Raising a lower bound with T1 and T2 operators, a few at a time: two S–H σ bonds of hydrogen sulfide with its S–H2 and S–H3 bonds stretched to 1.55 Å

Hydrogen sulfide (H₂S, SMILES S), with its S–H2 and S–H3 bonds stretched from 1.33 to 1.55 Å. We keep 4 electrons in 4 localized RHF/cc-pVDZ orbitals, and freeze the other 14. Filled in the mean field: 1 = σ(S–H2), 2 = σ(S–H3). Empty: 3 = σ*(S–H2), 4 = σ*(S–H3).

Let a_p and b_p remove an up and a down electron from orbital p, and E_pq = a_p†a_q + b_p†b_q. Then H = Σ h_pq E_pq + ½ Σ (pq|rs) (E_pq E_rs − δ_qr E_ps) is defined by these rounded integrals, with h_pq = h_qp and (pq|rs) = (qp|rs) = (rs|pq). Any others are set to zero. That can drop small repulsion integrals, apart from their mean field, which we add to h. With that and the rounding, this H is only a model of the active space. Energies are in millihartree.
h11 = −1826, h22 = −1826, h33 = −1273, h44 = −1273, h12 = −109, h13 = −75, h14 = −49, h23 = −49, h24 = −75, h34 = −21
(11|11) = 565, (11|22) = 331, (11|33) = 507, (11|44) = 323, (22|22) = 565, (22|33) = 323, (22|44) = 507, (33|33) = 505, (33|44) = 316, (44|44) = 505
(12|12) = 13, (13|13) = 135, (14|14) = 12, (23|23) = 12, (24|24) = 135, (34|34) = 12
(11|12) = 15, (11|13) = −38, (11|14) = 11, (11|23) = 21, (11|24) = 62, (11|34) = 10, (22|12) = 15, (22|13) = 62, (22|14) = 21, (22|23) = 11, (22|24) = −38, (22|34) = 10, (33|12) = 7, (33|13) = −56, (33|14) = 5, (33|23) = 14, (33|24) = 62, (33|34) = 4, (44|12) = 7, (44|13) = 62, (44|14) = 14, (44|23) = 5, (44|24) = −56, (44|34) = 4
(12|13) = 4, (12|14) = 11, (12|23) = 11, (12|24) = 4, (12|34) = 10, (13|14) = 3, (13|23) = −4, (13|24) = 27, (13|34) = −3, (14|23) = 10, (14|24) = −4, (14|34) = 11, (23|24) = 3, (23|34) = 11, (24|34) = −3

E₀ is the lowest energy of this finite-basis H for N↑ = 2 up and N↓ = 2 down electrons. Write u_p = a_p†a_p and d_p = b_p†b_p for the occupations. ⟨H⟩ is linear in the moments, the expectation values of normal-ordered products, which make up the reduced density matrices (RDMs). As H is real, we can take the state to be real, so that a product and its adjoint have the same moment. We also average every state over exchanging up and down, so that ⟨d1⟩ = ⟨u1⟩ and so on. Minimizing ⟨H⟩ over all values of the moments that meet a chosen set of necessary conditions is a semidefinite program, and gives a lower bound (the variational 2-RDM method, or bootstrap).

The N-representability conditions that we impose are:
- Sum rules: ⟨(N↑ − 2)X⟩ = ⟨(N↓ − 2)X⟩ = 0, where X is 1, a_p†a_q or b_p†b_q.
- The square O†O has ⟨O†O⟩ ≥ 0 for every real combination O of the operators in a chosen basis, so that their moment matrix ⟨A†B⟩ is positive semidefinite. It has a block for each way of changing N↑ and N↓, up to exchanging them: a†a (with b†b and 1), a†b, aa, ba, a†a†, a†b†, a and a†. Complete blocks give the P (pair), Q (hole pair) and G (particle–hole) conditions.

For a cubic operator O, the three-body terms cancel in the anticommutator {O†, O} = O†O + OO†, which we take as its square. So ⟨{O†, O}⟩ ≥ 0 is one more condition on the same moments (Erdahl). Cubic operators in the basis get blocks of their own, with entries ⟨{A†, B}⟩. The blocks are a†aa (with b†ba) and b†aa, which if complete give the T2 condition, and aaa and baa, which give T1. As in the T2′ condition, block a†aa can also take linear operators L′ and L″, through ⟨(O + L′)†(O + L′) + (O + L″)(O + L″)†⟩ ≥ 0.

This H is small enough to diagonalize, so we do that first. To make a trial state, we take the main kets of the exact lowest state, and optimize and round their amplitudes. This trial state, which we don't normalize, gives an upper bound. In its kets, pq creates the singlet pair a_p†b_q† + a_q†b_p†, and pp creates a_p†b_p†.
ψ = 1000|11 22⟩ − 132|11 44⟩ − 132|22 33⟩ + 18|33 44⟩ + 16|12 34⟩ − 13|12 33⟩ − 13|12 44⟩ − 7|11 33⟩ − 7|22 44⟩ − 5|13 24⟩ − 3|11 24⟩ − 3|13 22⟩ + 2|14 33⟩ + 2|23 44⟩
Its energy is U ≈ −4913.603, and its correlation energy, counted from its first ket, is 38. The orbitals hold 1.96, 1.96, 0.04 and 0.04 electrons. By the gap we mean U minus the lower bound, and by a gain or loss a rise or fall of the lower bound. We also use E₀ to judge our progress and decide when to stop.

We start with every linear and quadratic operator in the basis. The bound is then −4914.517.

At each step we look for single operators or small groups that would rule out the current minimizer, and shortlist them, mainly by cheap estimates that use ψ. We try each candidate by solving again, and keep the one that raises the bound most per operator. Those that we show or work through are picked afterwards: the winner, and a sample that favours large gains and violations. Choices are made before rounding, and ties or very near ties are broken arbitrarily. Gains, losses and computed bounds follow from the rounded gaps, so a very small gain or loss shows as zero. Moments, matrix entries, weights and other diagnostics are each rounded from unrounded values, so they can disagree in the last digits, or show as zero when small. Numbers are computed in floating point unless they are called proved. Proved bounds are rounded outwards, and the windows between them come from the printed numbers, as do percentages. By the minimizer we mean the optimal moments, taken near their analytic centre if they aren't unique.

The dual solution is a certificate: it writes ⟨H⟩ as the bound plus nonnegative terms, such as weighted squares. A term's slack is its value in ψ, so the slacks add up to the gap and show where the bound, or ψ, falls short. In a tight certificate, an operator's square can therefore have a large weight only if the operator nearly annihilates ψ. A certificate's split into squares isn't unique, so squares that we quote in different places can come from different splits.

Step 1. The gap is 0.914. We try 22 candidates, and show 9.
(a) The minimizer has ⟨a1†b1†b2a2⟩ = 0.005 (0.002 in ψ; coefficient 26 in ⟨H⟩, counting every term with this moment) and ⟨a1†b4†b3a2⟩ = −0.0055 (−0.0041 in ψ; coefficient 40 in ⟨H⟩). For A = a2†a3a1, B = b1†b2a3 and C = b4†b3a3,
⟨{A†, A}⟩ = ⟨u2⟩ − ⟨u1u2⟩ + ⟨u1u3⟩ − ⟨u2u3⟩ = 0.0003
⟨{A†, B}⟩ = −⟨a1†b1†b2a2⟩ = −0.0053, ⟨{B†, B}⟩ = ⟨u1⟩ − ⟨u1u2⟩ − ⟨u1d3⟩ + ⟨u2d3⟩ = 0.033
⟨{A†, C}⟩ = −⟨a1†b4†b3a2⟩ = 0.0055, ⟨{B†, C}⟩ = ⟨a1†a3†a4a2⟩ = 0.000, ⟨{C†, C}⟩ = ⟨u4⟩ − ⟨u3u4⟩ + ⟨u3d3⟩ − ⟨u3d4⟩ = 0.033
So O = A + 0.2B − 0.2C has ⟨{O†, O}⟩ = −0.0014, against 0.0013 in ψ.
Adding a2†a3a1, b1†b2a3 and b4†b3a3 gains 0.327, though none of them helps alone.
(b) The minimizer has ⟨a3†b3†b4a4⟩ = 0.0054 (0.0021 in ψ; coefficient 24 in ⟨H⟩) and ⟨a1†b4†b3a2⟩ = −0.0055 (−0.0041 in ψ; coefficient 40 in ⟨H⟩). For A = b4†a4a2, B = b4†a3a1 and C = b3†a4a1,
⟨{A†, A}⟩ = ⟨u4⟩ + ⟨u2u4⟩ − ⟨u2d4⟩ − ⟨u4d4⟩ = 0.0001
⟨{A†, B}⟩ = ⟨a1†a3†a4a2⟩ = −0.0001, ⟨{B†, B}⟩ = ⟨u4⟩ + ⟨u1u3⟩ − ⟨u1d4⟩ − ⟨u3d4⟩ = 0.0002
⟨{A†, C}⟩ = −⟨a1†b4†b3a2⟩ = 0.0055, ⟨{B†, C}⟩ = −⟨a3†b3†b4a4⟩ = −0.0054, ⟨{C†, C}⟩ = ⟨u3⟩ + ⟨u1u4⟩ − ⟨u1d3⟩ − ⟨u3d4⟩ = 0.033
So O = A − 0.9B − 0.3C has ⟨{O†, O}⟩ = −0.0028, against 0.00071 in ψ.
Adding b3†a4a1, b4†a3a1 and b4†a4a2 gains 0.473, though none of them helps alone.
(c) The minimizer has ⟨u2u3⟩ = 0.0167 (0.0174 in ψ) and ⟨u2d4⟩ = 0.0003 (0.0007 in ψ). For A = b4a3a2 and B = b4a4a1,
⟨{A†, A}⟩ = 1 − ⟨u2⟩ − ⟨u3⟩ − ⟨u4⟩ + ⟨u2u3⟩ + ⟨u2d4⟩ + ⟨u3d4⟩ = 0.0004
⟨{A†, B}⟩ = ⟨a1†a4†a3a2⟩ = −0.0062, ⟨{B†, B}⟩ = 1 − ⟨u1⟩ − 2⟨u4⟩ + ⟨u1u4⟩ + ⟨u1d4⟩ + ⟨u4d4⟩ = 0.033
So O = A + 0.2B has ⟨{O†, O}⟩ = −0.00076, against 0.000075 in ψ.
Adding b4a4a1 and b4a3a2 gains 0.245, though neither helps alone.
Gains from other candidates: b3†a3a1, b4†a4a1 and b4†a3a2 → 0.453; b3†a4a1, b3†a3a2 and b4†a4a2 → 0.453; b4†a4a1 and b4†a3a2 → 0.245; b4a3a1, b3a4a1 and b3a3a2 → 0.453; b4a3a1, b3a3a2 and b4a4a2 → 0.473; b4a4a1, b4a3a2 and b3a4a2 → 0.453.
We keep b3†a4a1, b4†a3a1 and b4†a4a2. The new certificate has b3†a4a1 in the square of b4†a4a2 − 0.74 b4†a3a1 − 0.22 b3†a4a1, with weight 322.

Step 2. The gap is 0.441. We try 26 candidates, and show 7.
Slack in each block or other part of the certificate, leaving out any that rounds to zero: a†a 0.210, a†b 0.043, aa 0.027, ba 0.029, a†a† 0.027, a†b† 0.032, b†aa 0.073.
(a) The minimizer has ⟨u2u3⟩ = 0.0166 (0.0174 in ψ) and ⟨u4⟩ = 0.0186 (0.0182 in ψ). For A = b4a3a2, B = b3a4a2 and C = b4a4a1,
⟨{A†, A}⟩ = 1 − ⟨u2⟩ − ⟨u3⟩ − ⟨u4⟩ + ⟨u2u3⟩ + ⟨u2d4⟩ + ⟨u3d4⟩ = 0.0004
⟨{A†, B}⟩ = ⟨a3†b4†b3a4⟩ = 0.0003, ⟨{B†, B}⟩ = 1 − ⟨u2⟩ − ⟨u3⟩ − ⟨u4⟩ + ⟨u2u4⟩ + ⟨u2d3⟩ + ⟨u3d4⟩ = 0.0003
⟨{A†, C}⟩ = ⟨a1†a4†a3a2⟩ = −0.0064, ⟨{B†, C}⟩ = ⟨a1†b4†b3a2⟩ = −0.0053, ⟨{C†, C}⟩ = 1 − ⟨u1⟩ − 2⟨u4⟩ + ⟨u1u4⟩ + ⟨u1d4⟩ + ⟨u4d4⟩ = 0.033
So O = A + 0.8B + 0.3C has ⟨{O†, O}⟩ = −0.0023, against 0.00010 in ψ.
Adding b4a4a1, b4a3a2 and b3a4a2 gains 0.094, though none of them helps alone.
(b) The minimizer has ⟨u2u3⟩ = 0.0166 (0.0174 in ψ) and ⟨u3d3⟩ = 0.0183 (0.0175 in ψ). For A = b3†a3a2 and B = b3†a4a1,
⟨{A†, A}⟩ = ⟨u3⟩ + ⟨u2u3⟩ − ⟨u2d3⟩ − ⟨u3d3⟩ = 0.0004
⟨{A†, B}⟩ = ⟨a1†a4†a3a2⟩ = −0.0064, ⟨{B†, B}⟩ = ⟨u3⟩ + ⟨u1u4⟩ − ⟨u1d3⟩ − ⟨u3d4⟩ = 0.033
So O = A + 0.2B has ⟨{O†, O}⟩ = −0.00084, against 0.000075 in ψ.
Adding b3†a3a2 gains 0.087.
Gains from other candidates: b1†b2a3 and b3†b4a3 → 0.006; b3†a3a1, b4†a4a1 and b4†a3a2 → 0.095; b3†a4a3 → 0.006; b4a4a1 and b4a3a2 → 0.054; b4a4a1 and b3a4a2 → 0.023.
We keep b3†a3a2, which takes two electrons from σ(S–H3) and σ*(S–H2) and puts one into σ*(S–H2).

Step 3. The gap is 0.354. We try 29 candidates, and show 8.
(a) The minimizer has ⟨a1†b3†b2a4⟩ = −0.00039 (−0.00006 in ψ; coefficient 40 in ⟨H⟩). For A = b1†a2a1 and B = b4†a3a1,
⟨{A†, A}⟩ = ⟨u1⟩ + ⟨u1u2⟩ − ⟨u1d1⟩ − ⟨u1d2⟩ = 0.00018
⟨{A†, B}⟩ = −⟨a1†b3†b2a4⟩ = 0.00039, ⟨{B†, B}⟩ = ⟨u4⟩ + ⟨u1u3⟩ − ⟨u1d4⟩ − ⟨u3d4⟩ = 0.00035
So O = A − 0.8B has ⟨{O†, O}⟩ = −0.00022, against 0.00023 in ψ.
Adding b1†a2a1 gains 0.021.
(b) The minimizer has ⟨u3d4⟩ = 0.00134 (0.00099 in ψ) and ⟨a1†b3†b4a2⟩ = −0.00057 (−0.00028 in ψ; coefficient 40 in ⟨H⟩). For A = b4†a3a1, B = b3†a3a2 and C = b2†a4a3,
⟨{A†, A}⟩ = ⟨u4⟩ + ⟨u1u3⟩ − ⟨u1d4⟩ − ⟨u3d4⟩ = 0.00035
⟨{A†, B}⟩ = −⟨a1†b3†b4a2⟩ = 0.00057, ⟨{B†, B}⟩ = ⟨u3⟩ + ⟨u2u3⟩ − ⟨u2d3⟩ − ⟨u3d3⟩ = 0.00110
⟨{A†, C}⟩ = ⟨a1†b2†b4a4⟩ = 0.0136, ⟨{B†, C}⟩ = ⟨a2†b2†b4a3⟩ = 0.000, ⟨{C†, C}⟩ = ⟨u2⟩ − ⟨u2d3⟩ − ⟨u2d4⟩ + ⟨u3u4⟩ = 0.96
So O = A − 0.5B − 0.01C has ⟨{O†, O}⟩ = −0.00012, against 0.00021 in ψ.
Adding b2†a4a3 gains 0.020.
(c) The minimizer has ⟨u3⟩ = 0.01843 (0.01820 in ψ) and ⟨a1†b3†b2a4⟩ = −0.00039 (−0.00006 in ψ; coefficient 40 in ⟨H⟩). For A = b2a4a3 and B = b3a3a1,
⟨{A†, A}⟩ = 1 − ⟨u2⟩ − ⟨u3⟩ − ⟨u4⟩ + ⟨u2d3⟩ + ⟨u2d4⟩ + ⟨u3u4⟩ = −0.00011
⟨{A†, B}⟩ = −⟨a1†b3†b2a4⟩ = 0.00039, ⟨{B†, B}⟩ = 1 − ⟨u1⟩ − 2⟨u3⟩ + ⟨u1u3⟩ + ⟨u1d3⟩ + ⟨u3d3⟩ = 0.0005
So O = A − 0.5B has ⟨{O†, O}⟩ = −0.00038, against 0.00010 in ψ.
Adding b3a3a1 and b2a4a3 gains 0.060, and separately they gain 0.000 and 0.012.
Gains from other candidates: b2†a4a2 → 0.010; b3†a4a3 → 0.011; b3a2a1 → 0.000; b3a2a1 and b2a4a2 → 0.037; b3a3a1, b1a3a2 and b2a4a3 → 0.079.
We keep b3a3a1 and b2a4a3. Since b3a3a1 takes an electron from the nearly empty σ*(S–H2), and its adjoint puts an electron into the nearly full σ(S–H2), both nearly annihilate ψ, and its square averages to only 0.0004 there. The new certificate has b3a3a1 in the square of b2a4a3 − 0.32 b3a3a1, with weight 346.

Step 4. The gap is 0.294. We try 42 candidates, and show 12.
Terms with most slack, taking at most one from each block: the square of u2 + d2 + u4 − 2 + … with weight 166 has 0.06; the square of b2a4a3 − 0.32 b3a3a1 with weight 346 has 0.022; the square of a2†b4† − a4†b2† + 0.97 a1†b3† − 0.97 a3†b1† + … with weight 47 has 0.022.
(a) The minimizer has ⟨a2†a4⟩ = −0.0037 (−0.0025 in ψ; coefficient −300 in ⟨H⟩). For A = b4†a4a2, B = b2†a4a2 and C = b3†a4a1,
⟨{A†, A}⟩ = ⟨u4⟩ + ⟨u2u4⟩ − ⟨u2d4⟩ − ⟨u4d4⟩ = 0.000600
⟨{A†, B}⟩ = ⟨a2†a4⟩ − ⟨d2a2†a4⟩ − ⟨d4a2†a4⟩ = −0.00021, ⟨{B†, B}⟩ = ⟨u2⟩ + ⟨u2u4⟩ − ⟨u2d2⟩ − ⟨u2d4⟩ = 0.00081
⟨{A†, C}⟩ = −⟨a1†b4†b3a2⟩ = 0.00443, ⟨{B†, C}⟩ = −⟨a1†b2†b3a2⟩ = 0.00027, ⟨{C†, C}⟩ = ⟨u3⟩ + ⟨u1u4⟩ − ⟨u1d3⟩ − ⟨u3d4⟩ = 0.0338
So O = A + 0.3B − 0.13C has ⟨{O†, O}⟩ = −0.000055, against 0.000066 in ψ.
Adding b2†a4a2 gains 0.021.
(b) The minimizer has ⟨a1†b2†b4a2⟩ = 0.0004 (0.0000 in ψ; coefficient 16 in ⟨H⟩) and ⟨u3⟩ = 0.01843 (0.01820 in ψ). For A = b2a4a3, B = b1a3a2 and C = b1a4a1,
⟨{A†, A}⟩ = 1 − ⟨u2⟩ − ⟨u3⟩ − ⟨u4⟩ + ⟨u2d3⟩ + ⟨u2d4⟩ + ⟨u3u4⟩ = 0.00005
⟨{A†, B}⟩ = −⟨a1†b2†b4a2⟩ = −0.00037, ⟨{B†, B}⟩ = 1 − ⟨u1⟩ − ⟨u2⟩ − ⟨u3⟩ + ⟨u1d2⟩ + ⟨u1d3⟩ + ⟨u2u3⟩ = 0.00138
⟨{A†, C}⟩ = ⟨a1†b1†b3a2⟩ = −0.0005, ⟨{B†, C}⟩ = ⟨a1†a4†a3a2⟩ = −0.0061, ⟨{C†, C}⟩ = 1 − 2⟨u1⟩ − ⟨u4⟩ + ⟨u1u4⟩ + ⟨u1d1⟩ + ⟨u1d4⟩ = 0.033
So O = A + 0.8B + 0.2C has ⟨{O†, O}⟩ = −0.00049, against 0.00035 in ψ.
Adding b1a4a1 and b1a3a2 gains 0.027, and separately they gain 0.001 and 0.019.
Gains from other candidates: b1†a3a2 and b2†a4a2 → 0.040; b2†a2a1 → 0.003; b2†a3a1 → 0.017; b3†a4a3 → 0.006; b1a3a1 → 0.003; b4a3a1 → 0.001; b2a4a1 → 0.004; b1a3a2 → 0.019; b4a3a2 → 0.002; b4a4a3 → 0.005.
We keep b2†a4a2, which takes two electrons from σ(S–H3) and σ*(S–H3) and puts one into σ(S–H3).

In tables, O combines the new operators, and perhaps some already in the basis, so that its square has a negative average at the minimizer.

Step 5. The gap is 0.273. We try 37 candidates, and show 8.
Slack by part: a†a 0.114, a†b 0.018, aa 0.015, ba 0.014, a†a† 0.015, a†b† 0.047, b†aa 0.028, baa 0.022.
add | O | ⟨{O†, O}⟩ | in ψ | gain
b1†a2a1 | b1†a2a1 + 0.5 b4†a4a2 + 0.3 b2†a4a2 | −0.00021 | 0.000058 | 0.003
b1†a3a1 | b3†a3a2 + 0.3 b1†a3a1 + 0.2 b3†a4a1 | −0.00010 | 0.00012 | 0.011
b1†a3a2 | b4†a4a2 + 0.6 b2†a4a2 − 0.14 b3†a4a1 − 0.1 b1†a3a2 | −0.000052 | 0.00013 | 0.019
b2†a3a1 | b3†a3a2 − 0.6 b2†a3a1 + 0.2 b3†a4a1 | −0.00012 | 0.00010 | 0.032
b3†a4a3 | b3†a3a2 + b3†a4a3 + 0.2 b3†a4a1 | −0.00035 | 0.000071 | 0.008
b1a3a1 | b2a4a3 − 0.9 b1a3a1 | −0.00012 | 0.00010 | 0.001
b1a4a1, b1a3a2 | b2a4a3 + 0.7 b1a3a2 + 0.1 b1a4a1 | −0.00031 | 0.00018 | 0.021
b1a3a2 | b2a4a3 − 0.4 b3a3a1 + 0.3 b1a3a2 | −0.00013 | 0.00019 | 0.012
We keep b2†a3a1, which takes two electrons from σ(S–H2) and σ*(S–H2) and puts one into σ(S–H3). Since b2†a3a1 puts an electron into the nearly full σ(S–H3), and its adjoint puts an electron into the nearly full σ(S–H2), both nearly annihilate ψ, and its square averages to only 0.0001 there. The new certificate has b2†a3a1 in the square of b4†a4a2 + 0.51 b2†a3a1 − 0.4 b4†a3a1 + 0.27 b2†a4a2 + …, with weight 409, and its cross terms with b2†a3a1 supply −167 of the coefficient −300 of ⟨a2†a4⟩ in ⟨H⟩.

Step 6. The gap is 0.241. We try 38 candidates, and show 9.
(a) The minimizer has ⟨u2d4⟩ = 0.00088 (0.00067 in ψ). For A = b2†a2a1, B = b4†a4a2 and C = b3†a4a1,
⟨{A†, A}⟩ = ⟨u2⟩ + ⟨u1u2⟩ − ⟨u1d2⟩ − ⟨u2d2⟩ = 0.00004
⟨{A†, B}⟩ = ⟨a1†b4†b2a4⟩ = 0.00014, ⟨{B†, B}⟩ = ⟨u4⟩ + ⟨u2u4⟩ − ⟨u2d4⟩ − ⟨u4d4⟩ = 0.00060
⟨{A†, C}⟩ = −⟨a2†b3†b2a4⟩ = 0, ⟨{B†, C}⟩ = −⟨a1†b4†b3a2⟩ = 0.0044, ⟨{C†, C}⟩ = ⟨u3⟩ + ⟨u1u4⟩ − ⟨u1d3⟩ − ⟨u3d4⟩ = 0.034
So O = A − B + 0.1C has ⟨{O†, O}⟩ = −0.00018, against 0.000083 in ψ.
Adding b2†a2a1 gains 0.010.
(b) The minimizer has ⟨u3d4⟩ = 0.00120 (0.00099 in ψ) and ⟨a1†a4†a3a2⟩ = −0.0059 (−0.0054 in ψ; coefficient −68 in ⟨H⟩). For A = b3†a4a3, B = b3†a3a2 and C = b3†a4a1,
⟨{A†, A}⟩ = ⟨u3⟩ + ⟨u3u4⟩ − ⟨u3d3⟩ − ⟨u3d4⟩ = −0.00001
⟨{A†, B}⟩ = −⟨u3a2†a4⟩ + ⟨d3a2†a4⟩ = −0.00006, ⟨{B†, B}⟩ = ⟨u3⟩ + ⟨u2u3⟩ − ⟨u2d3⟩ − ⟨u3d3⟩ = 0.00103
⟨{A†, C}⟩ = ⟨u4a1†a3⟩ − ⟨d3a1†a3⟩ = −0.0007, ⟨{B†, C}⟩ = ⟨a1†a4†a3a2⟩ = −0.0059, ⟨{C†, C}⟩ = ⟨u3⟩ + ⟨u1u4⟩ − ⟨u1d3⟩ − ⟨u3d4⟩ = 0.034
So O = A + 0.9B + 0.2C has ⟨{O†, O}⟩ = −0.00033, against 0.00011 in ψ.
Adding b3†a4a3 gains 0.008.
(c) The minimizer has ⟨u4⟩ = 0.01848 (0.01820 in ψ). For A = b2a4a3 and B = b4a4a1,
⟨{A†, A}⟩ = 1 − ⟨u2⟩ − ⟨u3⟩ − ⟨u4⟩ + ⟨u2d3⟩ + ⟨u2d4⟩ + ⟨u3u4⟩ = 0.000041
⟨{A†, B}⟩ = ⟨a1†b4†b2a3⟩ = 0.00184, ⟨{B†, B}⟩ = 1 − ⟨u1⟩ − 2⟨u4⟩ + ⟨u1u4⟩ + ⟨u1d4⟩ + ⟨u4d4⟩ = 0.034
So O = A − 0.05B has ⟨{O†, O}⟩ = −0.000058, against 0.000017 in ψ.
Adding b4a4a1 gains 0.013.
Gains from other candidates: b1†a2a1 → 0.005; b1†a4a1 → 0.004; b1†a3a2 → 0.004; b3a2a1 → 0.000; b1a3a1, b2a4a1 and b1a4a3 → 0.023; b4a4a3 → 0.004.
We keep b4a4a1, which takes three electrons from σ(S–H2) and σ*(S–H3). The new certificate has b4a4a1 in the square of b2a4a3 − 0.17 b3a3a1 − 0.03 b4a4a1, with weight 414, and its cross terms with b4a4a1 supply 4.1 of the coefficient 24 of ⟨a3†b3†b4a4⟩ in ⟨H⟩.

Step 7. The gap is 0.228. We try 38 candidates, and show 9.
add | O | ⟨{O†, O}⟩ | in ψ | gain
b1†a2a1 | b1†a2a1 + b4†a4a2 − 0.1 b3†a4a1 | −0.00025 | 0.000039 | 0.006
b1†a4a1, b1†a3a2, b2†a2a1 | b2†a2a1 + 0.7 b1†a4a1 − 0.4 b4†a4a2 + 0.1 b1†a3a2 | −0.00026 | 0.00022 | 0.026
b1†a4a1, b1†a3a2, b2†a4a1, b4†a2a1 | b2†a4a2 − 0.9 b1†a4a1 − 0.3 b1†a3a2 + 0.2 b2†a4a1 − 0.05 b4†a2a1 | −0.00085 | 0.000051 | 0.090
b2†a2a1 | b2†a2a1 − 0.9 b4†a4a2 − 0.7 b3†a3a2 | −0.00025 | 0.000068 | 0.011
b2†a4a3 | b4†a3a1 − 0.7 b2†a3a1 − 0.5 b3†a3a2 − 0.3 b2†a4a2 − 0.015 b2†a4a3 | −0.000069 | 0.00020 | 0.010
b1a4a1, b1a3a2, b1a4a3 | b2a4a3 + 0.8 b1a4a3 + 0.6 b1a3a2 + 0.1 b1a4a1 | −0.00059 | 0.00018 | 0.026
b4a3a2 | b2a4a3 − 0.9 b4a3a2 − 0.2 b4a4a1 | −0.00010 | 0.000054 | 0.004
b3a4a2 | b3a4a2 + 0.6 b2a4a3 + 0.1 b4a4a1 | −0.000070 | 0.000017 | 0.001
b1a4a3 | b2a4a3 + 0.9 b1a4a3 | −0.00029 | 0.00011 | 0.011
We keep b1†a4a1, b1†a3a2, b2†a4a1 and b4†a2a1. The new certificate has b4†a2a1 in the square of b2†a4a2 − 0.5 b1†a4a1 + 0.34 b4†a4a2 − 0.2 b1†a3a2 − 0.04 b4†a2a1 + …, with weight 353, and its cross terms with b4†a2a1 supply 5.6 of the coefficient 12 of ⟨a1†b1†b4a3⟩ in ⟨H⟩.

Step 8. The gap is 0.138. We try 36 candidates.
Terms with most slack: the square of a1†a3 + b1†b3 + 0.65 u2 − 1.28 + … with weight 150 has 0.036; the square of b2†a3a1 + 0.34 b1†a4a1 − 0.25 b3†a3a2 − 0.23 b4†a3a1 + … with weight 502 has 0.011; the square of a1†b3 + 0.73 a1†b1 − 0.63 a4†b4 + 0.61 a2†b2 + … with weight 36 has 0.008.
As a check, we then solve for each operator not yet in block b†aa, with these gains: b1†a2a1 → 0.007; b1†a3a1 → 0.009; b1†a4a2 → 0.018; b1†a4a3 → 0.001; b2†a2a1 → 0.007; b2†a3a2 → 0.003; b2†a4a3 → 0.002; b3†a2a1 → 0.001; b3†a3a1 → 0.007; b3†a4a2 → 0.010; b3†a4a3 → 0.008; b4†a4a1 → 0.004; b4†a3a2 → 0.002; b4†a4a3 → 0.014.
And for each not yet in block baa: b1a2a1 → 0.002; b2a2a1 → 0.000; b3a2a1 → 0.002; b4a2a1 → 0.004; b1a3a1 → 0.002; b2a3a1 → 0.001; b4a3a1 → 0.004; b1a4a1 → 0.001; b2a4a1 → 0.005; b3a4a1 → 0.000; b1a3a2 → 0.001; b2a3a2 → 0.003; b3a3a2 → 0.000; b4a3a2 → 0.005; b1a4a2 → 0.004; b2a4a2 → 0.001; b3a4a2 → 0.000; b4a4a2 → 0.000; b1a4a3 → 0.018; b3a4a3 → 0.001; b4a4a3 → 0.005.
The best of these is also the best of our candidates. We keep b1a4a3, which takes three electrons from σ(S–H2), σ*(S–H2) and σ*(S–H3).

Step 9. The gap is 0.120. We try 38 candidates, and show 6.
Slack by part: a†a 0.062, a†b 0.016, ba 0.006, a†b† 0.014, b†aa 0.012, baa 0.010.
add | O | ⟨{O†, O}⟩ | in ψ | gain
b1†a3a1 | b3†a3a2 + 0.6 b1†a3a1 + 0.2 b3†a4a1 − 0.07 b2†a4a1 | −0.00015 | 0.00015 | 0.009
b2†a2a1 | b2†a2a1 + 0.9 b2†a4a2 + 0.6 b1†a4a1 − 0.01 b4†a2a1 | −0.00023 | 0.000066 | 0.007
b3†a3a1, b3†a4a3, b4†a3a2 | b3†a3a1 − b3†a4a3 − 0.1 b4†a3a2 | −0.00039 | 0.000045 | 0.014
b4†a4a3 | b3†a3a2 − 0.9 b4†a4a3 + 0.2 b3†a4a1 | −0.00020 | 0.00013 | 0.011
b3†a4a2 | b2†a4a2 + 0.8 b1†a4a1 + 0.5 b3†a4a2 | −0.00013 | 0.00011 | 0.011
b2a4a1, b2a3a2 | b1a4a3 − 0.6 b2a4a1 − 0.1 b2a3a2 | −0.00020 | 0.00013 | 0.013
We keep b4†a4a3, which takes two electrons from σ*(S–H2) and σ*(S–H3) and puts one into σ*(S–H3). The new certificate has b4†a4a3 in the square of b4†a4a3 − 0.36 b2†a3a1 + 0.08 b1†a4a1 + 0.06 b4†a3a1 + …, with weight 158, and its cross terms with b4†a4a3 supply 19 of the coefficient 56 of ⟨d4a1†a4⟩ in ⟨H⟩.

Step 10. The gap is 0.109. We try 36 candidates, and show 5.
add | O | ⟨{O†, O}⟩ | in ψ | gain
b1†a3a1 | b3†a3a2 + b4†a4a3 + 0.6 b1†a3a1 + 0.2 b3†a4a1 | −0.00024 | 0.00020 | 0.011
b1†a4a2 | b1†a4a2 − 0.8 b4†a4a2 − 0.6 b3†a3a2 + 0.1 b2†a4a1 | −0.00027 | 0.000064 | 0.009
b3†a4a2 | b1†a4a1 + 0.8 b2†a4a2 + 0.5 b3†a4a2 + 0.06 b1†a3a2 | −0.00014 | 0.00011 | 0.012
b4a3a1 | b1a4a3 − 0.5 b4a3a1 | −0.00010 | 0.000035 | 0.002
b2a4a1 | b2a4a3 + 0.2 b2a4a1 − 0.05 b4a4a1 | −0.000037 | 0.000030 | 0.004
We keep b3†a4a2, which takes two electrons from σ(S–H3) and σ*(S–H3) and puts one into σ*(S–H2).

Step 11. The gap is 0.097. We try 33 candidates, and show 6.
add | O | ⟨{O†, O}⟩ | in ψ | gain
b1†a2a1 | b1†a2a1 + 0.5 b4†a4a2 | −0.000051 | 0.000035 | 0.002
b1†a4a2 | b1†a4a2 − 0.9 b3†a3a2 − 0.16 b3†a4a1 + 0.06 b2†a4a1 | −0.00017 | 0.000020 | 0.017
b2†a2a1 | b2†a2a1 + 0.9 b2†a4a2 + 0.6 b1†a4a1 − 0.01 b4†a2a1 | −0.00017 | 0.000066 | 0.008
b2†a4a3 | b4†a4a3 − 0.2 b4†a3a1 + 0.05 b2†a4a1 + 0.01 b2†a4a3 | −0.000037 | 0.000036 | 0.006
b3†a3a1, b3†a4a3, b4†a4a1 | b3†a3a1 − b3†a4a3 + 0.7 b4†a4a1 | −0.00031 | 0.000048 | 0.012
b3†a4a3 | b3†a4a3 − 0.5 b2†a4a2 − 0.3 b3†a4a2 − 0.05 b2†a4a1 + 0.01 b4†a2a1 | −0.000094 | 0.000069 | 0.004
We keep b1†a4a2, which takes two electrons from σ(S–H3) and σ*(S–H3) and puts one into σ(S–H2). The new certificate has b1†a4a2 in the square of b1†a4a2 + 0.21 b2†a3a1 − 0.15 b3†a4a2 + 0.09 b1†a4a1 + …, with weight 609, and its cross terms with b1†a4a2 supply 180 of the coefficient 248 of ⟨d2a1†a3⟩ in ⟨H⟩.

Step 12. The gap is 0.080. We try 33 candidates, and show 11.
Slack by part: a†a 0.046, a†b 0.007, ba 0.006, a†b† 0.005, b†aa 0.013, baa 0.003.
Terms with most slack: the square of a1†a3 + b1†b3 + a2†a4 + b2†b4 + … with weight 96 has 0.026; the square of b1†a4a2 + 0.71 b4†a4a3 + 0.36 b1†a4a1 + 0.24 b2†a3a1 + … with weight 304 has 0.007.
(a) The minimizer has ⟨u2a1†a4⟩ = 0.0008 (0.0000 in ψ; coefficient 68 in ⟨H⟩). For A = b3a2a1, B = b2a3a1 and C = b3a4a2,
⟨{A†, A}⟩ = 1 − ⟨u1⟩ − ⟨u2⟩ − ⟨u3⟩ + ⟨u1u2⟩ + ⟨u1d3⟩ + ⟨u2d3⟩ = 0.000054
⟨{A†, B}⟩ = ⟨a2†b3†b2a3⟩ = −0.00027, ⟨{B†, B}⟩ = 1 − ⟨u1⟩ − ⟨u2⟩ − ⟨u3⟩ + ⟨u1u3⟩ + ⟨u1d2⟩ + ⟨u2d3⟩ = 0.00084
⟨{A†, C}⟩ = ⟨a1†a4⟩ − ⟨u2a1†a4⟩ − ⟨d3a1†a4⟩ = −0.00010, ⟨{B†, C}⟩ = 0, ⟨{C†, C}⟩ = 1 − ⟨u2⟩ − ⟨u3⟩ − ⟨u4⟩ + ⟨u2u4⟩ + ⟨u2d3⟩ + ⟨u3d4⟩ = 0.0005
So O = A + 0.3B + 0.2C has ⟨{O†, O}⟩ = −0.000052, against 0.000048 in ψ.
Adding b3a2a1, b2a3a1 and b3a4a2 gains 0.003, and separately they gain 0.001, 0.000 and 0.001.
(b) The minimizer has ⟨a2†a4⟩ = −0.0044 (−0.0025 in ψ; coefficient −300 in ⟨H⟩). For A = b4†a4a3, B = b4†a3a1, C = b2†a4a1 and D = b2†a4a3,
⟨{A†, A}⟩ = ⟨u4⟩ + ⟨u3u4⟩ − ⟨u3d4⟩ − ⟨u4d4⟩ = 0.000070
⟨{A†, B}⟩ = −⟨u3a1†a4⟩ + ⟨d4a1†a4⟩ = −0.000001, ⟨{B†, B}⟩ = ⟨u4⟩ + ⟨u1u3⟩ − ⟨u1d4⟩ − ⟨u3d4⟩ = 0.00047
⟨{A†, C}⟩ = −⟨a1†b4†b2a3⟩ = −0.00150, ⟨{B†, C}⟩ = −⟨a2†b3†b4a4⟩ = −0.0001, ⟨{C†, C}⟩ = ⟨u2⟩ + ⟨u1u4⟩ − ⟨u1d2⟩ − ⟨u2d4⟩ = 0.033
⟨{A†, D}⟩ = ⟨a2†a4⟩ − ⟨d3a2†a4⟩ − ⟨d4a2†a4⟩ = −0.0050, ⟨{B†, D}⟩ = ⟨a1†b2†b4a4⟩ = 0.0128, ⟨{C†, D}⟩ = ⟨u4a1†a3⟩ − ⟨d2a1†a3⟩ = 0.003, ⟨{D†, D}⟩ = ⟨u2⟩ − ⟨u2d3⟩ − ⟨u2d4⟩ + ⟨u3u4⟩ = 0.96
So O = A − 0.2B + 0.04C + 0.01D has ⟨{O†, O}⟩ = −0.000029, against 0.000030 in ψ.
Adding b2†a4a3 gains 0.009.
Gains from other candidates: b1†a2a1 → 0.007; b2†a2a1 → 0.008; b3†a4a3 → 0.007; b3a2a1 → 0.001; b3a2a1 and b2a3a1 → 0.002; b4a2a1 → 0.004; b2a4a1 → 0.002; b3a4a2 → 0.001; b4a4a3 → 0.004.
We keep b2†a4a3, which takes two electrons from σ*(S–H2) and σ*(S–H3) and puts one into σ(S–H3).

Step 13. The gap is 0.071. We try 30 candidates, and show 4.
add | O | ⟨{O†, O}⟩ | in ψ | gain
b1†a2a1 | b1†a2a1 + b1†a4a2 + 0.05 b2†a4a1 + 0.04 b3†a4a1 | −0.00015 | 0.000016 | 0.004
b1†a4a3 | (no short one found with round coefficients and a sizeable violation) | – | – | 0.014
b3†a4a3 | b3†a3a2 + 0.8 b3†a4a3 + 0.2 b3†a4a1 | −0.00011 | 0.000062 | 0.006
b1a3a1 | b1a4a3 + b2a4a3 − 0.7 b1a3a1 − 0.04 b4a4a1 | −0.000093 | 0.000063 | 0.001
We keep b1†a4a3, which takes two electrons from σ*(S–H2) and σ*(S–H3) and puts one into σ(S–H2). To see why b3†a4a2 and b1†a4a3 go together, note that (b3†a4a2)†|12 33⟩ = (b1†a4a3)†|11 22⟩. These kets have amplitudes −13 and 1000 in ψ, so they cancel in the adjoint of b3†a4a2 + 0.013 b1†a4a3. Its square averages to 0.00027 in ψ, against 0.00042 for b3†a4a2 alone.

With 19 operators added, the bound is −4913.660 and the gap is 0.057. We stop here, because little is left to gain in this way.

Gains from completing one block: a†aa → 0.051; b†aa → 0.031; aaa → 0.000; baa → 0.031.
Completing every cubic block would leave a gap of 0.006.

Call an orbital full if it holds over 1.5 electrons in ψ, empty if under 0.5, and otherwise half-full. This is what the bound loses when a whole class of operators is taken out of the basis, leaving aside the constant and any linear operators:
takes electrons from | puts them into | operators | loss
empty, full | full | 6 | 0.159
empty, empty | full | 2 | 0.023
empty, full | empty | 5 | 0.137
full, full | empty | 1 | 0.053
empty, empty | empty | 1 | 0.016
empty, empty, full | – | 4 | 0.003

The sum-of-squares certificate for the conditions that we chose, rounded to rational numbers and verified in exact arithmetic, proves E₀ ≥ −4913.660. These are some of its main squares:
weight | operator | slack
350 | a1†b1† + 0.13 a3†b3† + 0.11 a1†b2† + 0.11 a2†b1† + … | 0.001
347 | a2†b2† + 0.18 a1†b2† + 0.18 a2†b1† + 0.13 a4†b4† + … | 0.003
271 | b3a3 + 0.13 b1a1 − 0.09 b4a3 − 0.09 b3a4 + … | 0.002
157 | a2†a4 + 0.79 b2†b4 + 0.43 a1†a3 + 0.25 b1†b3 + … | 0.016
416 | b1†a4a1 − 0.59 b3†a3a2 − 0.17 b2†a3a1 + 0.15 b1†a3a2 + … | 0.002
412 | b2†a4a2 + 0.38 b4†a4a2 − 0.12 b1†a3a2 + 0.11 b3†a4a2 + … | 0.001
Note that b3a3|22 33⟩ = b1a1|11 22⟩. These kets have amplitudes −132 and 1000 in ψ, so they cancel in b3a3 + 0.13 b1a1. Its square averages to 0.00039 in ψ, against 0.017 for b3a3 alone.

With the trial state, we have proved −4913.660 ≤ E₀ ≤ −4913.602, a window of 0.058, or 0.15% of ψ's correlation energy. Our earlier diagonalization gave E₀ ≈ −4913.609, so the lower bound is off by 0.051 and the upper by 0.007.